Bound states of a waveguide link with two leads

· · · · A → ·
· · · B C · ·
· D · · E · ·
F G H I J K L
· M · N · · ↓
· O · P · · ·

The lettered columns are 2, 3, 2, 3, 3, 3 and 3 wide, and the rows, from the top, 2, 3, 2, 2, 3 and 2 high. Each arrow continues its row or column to infinity. With hard walls, bound the eigenvalues λₙ of −∇² below the continuum.

Bounds are rounded outwards (lower ones down, upper ones up). Gaps and binding energies come from the printed numbers.

The leads are 2 and 3 wide, so the continuum's edge is π²/9 = 1.096623. Hersch's method gives each shared border its own number p, and adds p∫ψ² over that border to the energy on one side and −p∫ψ² on the other, which changes nothing in total. Each piece then separates into intervals with these Robin coefficients at their ends (∞ at walls), and λ₁ is at least the lowest piece's level. The table gives each interval's two coefficients and its ground state, with rounded constants and coordinates measured within the piece, and adds up the exact levels, each rounded down.

piece | x ends: ground state | y ends: ground state | level ≥
A | (∞, 1.29): sin(0.853x) | (−0.44, ∞): sin(0.296(2−y)) | 0.726 + 0.087 = 0.813
B | (∞, −0.58): sinh(0.535x) | (∞, ∞): sin(πy/3) | −0.287 + 1.096 = 0.809
C | (0.58, ∞): sin(0.744(3−x)) | (0.48, 0.44): cos(0.497y − 0.77) | 0.553 + 0.247 = 0.800
D | (∞, ∞): sin(πx/3) | (−0.68, ∞): sinh(0.539(2−y)) | 1.096 − 0.291 = 0.805
E | (∞, ∞): sin(πx/3) | (0.17, −0.48): cosh(0.541y + 0.33) | 1.096 − 0.293 = 0.803
F | (∞, −1.3): sinh(1.28x) | (∞, ∞): sin(πy/2) | −1.651 + 2.467 = 0.816
G | (1.3, 0.28): sin(0.548x + 0.40) | (0.54, 0.68): cos(0.708y − 0.65) | 0.300 + 0.501 = 0.801
H | (−0.28, −1.26): cosh(1.28x − 0.22) | (∞, ∞): sin(πy/2) | −1.648 + 2.467 = 0.819
I | (1.26, −0.52): sinh(0.498x + 0.42) | (0.54, ∞): sin(1.03(2−y)) | −0.248 + 1.055 = 0.807
J | (0.52, 1.29): sin(0.611(3−x) + 0.44) | (∞, −0.17): sin(0.659y) | 0.373 + 0.434 = 0.807
K | (−1.29, 0.55): cosh(1.29(3−x) + 0.46) | (∞, ∞): sin(πy/2) | −1.666 + 2.467 = 0.801
L | (−0.55, ∞): sinh(0.497(3−x)) | (0.54, ∞): sin(1.03(2−y)) | −0.247 + 1.055 = 0.808
M | (∞, ∞): sin(πx/3) | (0.68, −0.54): sinh(0.535y + 1.1) | 1.096 − 0.287 = 0.809
N | (∞, ∞): sin(πx/3) | (0.68, −0.54): sinh(0.535y + 1.1) | 1.096 − 0.287 = 0.809
O | (∞, ∞): sin(πx/3) | (∞, −0.68): sinh(0.539y) | 1.096 − 0.291 = 0.805
P | (∞, ∞): sin(πx/3) | (∞, −0.68): sinh(0.539y) | 1.096 − 0.291 = 0.805

The lead at A, with p = −1.29, has π²/4 − 1.29² ≥ 0.803 and the lead at L, with p = −0.54, has π²/9 − 0.54² ≥ 0.805. So λ₁ ≥ 0.800.

Cutting off a lead 1.5 widths down with a Robin wall of coefficient κ leaves a tail that costs at least its threshold minus κ². So λₙ is at least the smaller of that and the cut region's n-th level, which finite elements bound by Lehmann–Goerisch. The same functions, with tails that decay at the rate κ, give upper bounds. Binding is the edge minus the upper bound.

n | widest lead's κ | lower | upper | binding/edge | gap/binding
1 | 0.4458 | 0.897731 | 0.897799 | 18.1% | 0.034%
2 | 0.3044 | 1.00387 | 1.00393 | 8.45% | 0.065%

Neumann cuts at the arrows' tails (Robin ones in narrower leads) leave level 3 at or above 1.195, so exactly two levels lie below the edge. The maps give the trial probabilities in percent (uncertified), with the sign of ψ, or ± where both signs matter.

n = 1, with under 1% in the leads:
 ·  ·  ·  ·  7  ·  ·
 ·  ·  · 14 65  ·  ·
 · <1  ·  · 12  ·  ·
<1 <1 <1 <1  2 <1 <1
 · <1  · <1  ·  ·  ·
 · <1  · <1  ·  ·  ·

n = 2, with under 1% in the leads:
  ·   ·   ·   ·  <1   ·   ·
  ·   ·   ·  <1  <1   ·   ·
  · +10   ·   ·  <1   ·   ·
 +2 +57  +2  <1  <1  <1  <1
  · +28   ·  <1   ·   ·   ·
  ·  +1   ·  <1   ·   ·   ·